Positive operators on three qubits: is AB + BA ≥ 0?

X, Y, Z are Pauli matrices, and a string is a product of them. Show that A and B are nonnegative, and decide whether AB + BA ≥ 0, as it would be for numbers.
  (a) A = 9 + 4Z₂ + 4X₁Z₂ + X₁Z₃; B = 6 − 3Z₁Z₂ + X₃ + X₁Z₃
  (b) A = 7 − 3Z₂ + 2X₁Z₂ − X₁Z₃; B = 7 − 3Z₁Z₂ − 2X₃ + 4X₁Z₃
  (c) A = 5 − Z₂ + 3X₁Z₂ + X₁Z₃; B = 7 + 2Z₁Z₂ + 3X₃ − X₁Z₃
  (d) A = 7 − 3Z₂ − X₁Z₂ − 3X₁Z₃; B = 6 − Z₁Z₂ − 3X₃ − 4X₁Z₃

Bounds are rounded outwards (lower ones down, upper ones up).

(a) A sum Σ aP of mutually anticommuting strings squares to Σ a², so it is at least −√(Σ a²). Splitting the terms into such groups,
  4Z₂ + 4X₁Z₂ + X₁Z₃ ≥ −9 (term by term)
and A ≥ 0. Likewise
  −3Z₁Z₂ + X₁Z₃ ≥ −√(9 + 1) = −√10
  X₃ ≥ −1
and B ≥ 5 − √10 ≥ 1.83. If A and B commuted, that would settle it. But AB − BA = 24iY₁ + 6iY₁Z₂Z₃ + 2iX₁Y₃.

Anticommuting pairs drop out of the symmetric product: AB + BA = 110 − 24Z₁ + 8Z₂X₃ + 8X₁Z₂Z₃ + 48Z₂ + 8X₁Z₂X₃ + 8Z₂Z₃ + 48X₁Z₂ + 30X₁Z₃ − 54Z₁Z₂ + 18X₃. The question is whether M = AB + BA = 110 + 2H is nonnegative, where H = −12Z₁ + 4Z₂X₃ + 4X₁Z₂Z₃ + 24Z₂ + 4X₁Z₂X₃ + 4Z₂Z₃ + 24X₁Z₂ + 15X₁Z₃ − 27Z₁Z₂ + 9X₃.

Take the state (unnormalized, with Z = 1 on ↑):
  4|↑↓↓⟩ − |↓↓↑⟩ + 6|↓↓↓⟩ on sites 1, 2 and 3, with ⟨Z₁⟩ = −21/53, ⟨Z₂⟩ = −1, ⟨X₃⟩ = −12/53, ⟨X₁Z₂⟩ = ⟨X₁Z₃⟩ = −48/53, ⟨Z₁Z₂⟩ = 21/53, ⟨Z₂X₃⟩ = 12/53, ⟨Z₂Z₃⟩ = 51/53, ⟨X₁Z₂X₃⟩ = 8/53, ⟨X₁Z₂Z₃⟩ = 48/53
This gives ⟨H⟩ = −12·(−21/53) + 4·(12/53) + 4·(48/53) + 24·(−1) + 4·(8/53) + 4·(51/53) + 24·(−48/53) + 15·(−48/53) − 27·(21/53) + 9·(−12/53) = −3091/53 ≤ −58.3207. Then ⟨M⟩ = 110 + 2·(−3091/53) = −352/53 ≤ −6.6415, so the inequality is false. M's least eigenvalue (uncertified) is about −6.747.

(b) Grouping the terms,
  −3Z₂ + 2X₁Z₂ − X₁Z₃ ≥ −6 (term by term)
and A ≥ 1. Likewise
  −3Z₁Z₂ + 4X₁Z₃ ≥ −√(9 + 16) = −5
  −2X₃ ≥ −2
and B ≥ 0. But AB − BA = 12iY₁ − 6iY₁Z₂Z₃ + 4iX₁Y₃.

Now AB + BA = 90 + 18Z₁ + 12Z₂X₃ − 24X₁Z₂Z₃ − 42Z₂ − 8X₁Z₂X₃ + 16Z₂Z₃ + 28X₁Z₂ + 42X₁Z₃ − 42Z₁Z₂ − 28X₃. The question is whether M = AB + BA = 90 + 2H is nonnegative, where H = 9Z₁ + 6Z₂X₃ − 12X₁Z₂Z₃ − 21Z₂ − 4X₁Z₂X₃ + 8Z₂Z₃ + 14X₁Z₂ + 21X₁Z₃ − 21Z₁Z₂ − 14X₃.

Take the state:
  4|↑↑↑⟩ + 6|↑↑↓⟩ − 2|↓↑↑⟩ − |↓↑↓⟩ on sites 1, 2 and 3, with ⟨Z₁⟩ = ⟨Z₁Z₂⟩ = 47/57, ⟨Z₂⟩ = 1, ⟨X₃⟩ = ⟨Z₂X₃⟩ = 52/57, ⟨X₁Z₂⟩ = −28/57, ⟨X₁Z₃⟩ = ⟨X₁Z₂Z₃⟩ = −4/57, ⟨Z₂Z₃⟩ = −17/57, ⟨X₁Z₂X₃⟩ = −32/57
This gives ⟨H⟩ = 9·(47/57) + 6·(52/57) − 12·(−4/57) − 21 − 4·(−32/57) + 8·(−17/57) + 14·(−28/57) + 21·(−4/57) − 21·(47/57) − 14·(52/57) = −871/19 ≤ −45.8421. Then ⟨M⟩ = 90 + 2·(−871/19) = −32/19 ≤ −1.6842, so the inequality is false. M's least eigenvalue is about −1.839.

(c) Grouping the terms,
  −Z₂ + 3X₁Z₂ + X₁Z₃ ≥ −5 (term by term)
and A ≥ 0. Likewise
  3X₃ − X₁Z₃ ≥ −√(9 + 1) = −√10
  2Z₁Z₂ ≥ −2
and B ≥ 5 − √10 ≥ 1.83. But AB − BA = −12iY₁ − 4iY₁Z₂Z₃ + 6iX₁Y₃.

Now AB + BA = 68 − 4Z₁ − 6Z₂X₃ + 2X₁Z₂Z₃ − 14Z₂ + 18X₁Z₂X₃ − 6Z₂Z₃ + 42X₁Z₂ + 4X₁Z₃ + 20Z₁Z₂ + 30X₃. The question is whether M = AB + BA = 68 + 2H is nonnegative, where H = −2Z₁ − 3Z₂X₃ + X₁Z₂Z₃ − 7Z₂ + 9X₁Z₂X₃ − 3Z₂Z₃ + 21X₁Z₂ + 2X₁Z₃ + 10Z₁Z₂ + 15X₃.

Take the state:
  4|↑↑↑⟩ − |↑↑↓⟩ − 6|↓↑↑⟩ + 2|↓↑↓⟩ on sites 1, 2 and 3, with ⟨Z₁⟩ = ⟨Z₁Z₂⟩ = −23/57, ⟨Z₂⟩ = 1, ⟨X₃⟩ = ⟨Z₂X₃⟩ = −32/57, ⟨X₁Z₂⟩ = −52/57, ⟨X₁Z₃⟩ = ⟨X₁Z₂Z₃⟩ = −44/57, ⟨Z₂Z₃⟩ = 47/57, ⟨X₁Z₂X₃⟩ = 28/57
This gives ⟨H⟩ = −2·(−23/57) − 3·(−32/57) − 44/57 − 7 + 9·(28/57) − 3·(47/57) + 21·(−52/57) + 2·(−44/57) + 10·(−23/57) + 15·(−32/57) = −2080/57 ≤ −36.4912. Then ⟨M⟩ = 68 + 2·(−2080/57) = −284/57 ≤ −4.9824, so the inequality is false. M's least eigenvalue is about −5.092.

(d) Grouping the terms,
  −3Z₂ − X₁Z₂ − 3X₁Z₃ ≥ −7 (term by term)
and A ≥ 0. Likewise
  −3X₃ − 4X₁Z₃ ≥ −√(9 + 16) = −5
  −Z₁Z₂ ≥ −1
and B ≥ 0. But AB − BA = −2iY₁ − 6iY₁Z₂Z₃ + 18iX₁Y₃.

Now AB + BA = 108 + 6Z₁ + 18Z₂X₃ + 24X₁Z₂Z₃ − 36Z₂ + 6X₁Z₂X₃ + 8Z₂Z₃ − 12X₁Z₂ − 92X₁Z₃ − 14Z₁Z₂ − 42X₃. The question is whether M = AB + BA = 108 + 2H is nonnegative, where H = 3Z₁ + 9Z₂X₃ + 12X₁Z₂Z₃ − 18Z₂ + 3X₁Z₂X₃ + 4Z₂Z₃ − 6X₁Z₂ − 46X₁Z₃ − 7Z₁Z₂ − 21X₃.

Take the state:
  4|↑↑↑⟩ + 2|↑↑↓⟩ + 3|↓↑↑⟩ − |↓↑↓⟩ on sites 1, 2 and 3, with ⟨Z₁⟩ = ⟨X₃⟩ = ⟨Z₁Z₂⟩ = ⟨Z₂X₃⟩ = 1/3, ⟨Z₂⟩ = 1, ⟨X₁Z₂⟩ = ⟨Z₂Z₃⟩ = 2/3, ⟨X₁Z₃⟩ = ⟨X₁Z₂Z₃⟩ = 14/15, ⟨X₁Z₂X₃⟩ = 2/15
This gives ⟨H⟩ = 3·(1/3) + 9·(1/3) + 12·(14/15) − 18 + 3·(2/15) + 4·(2/3) − 6·(2/3) − 46·(14/15) − 7·(1/3) − 21·(1/3) = −56. Then ⟨M⟩ = 108 + 2·(−56) = −4, so the inequality is false. M's least eigenvalue is about −4.123.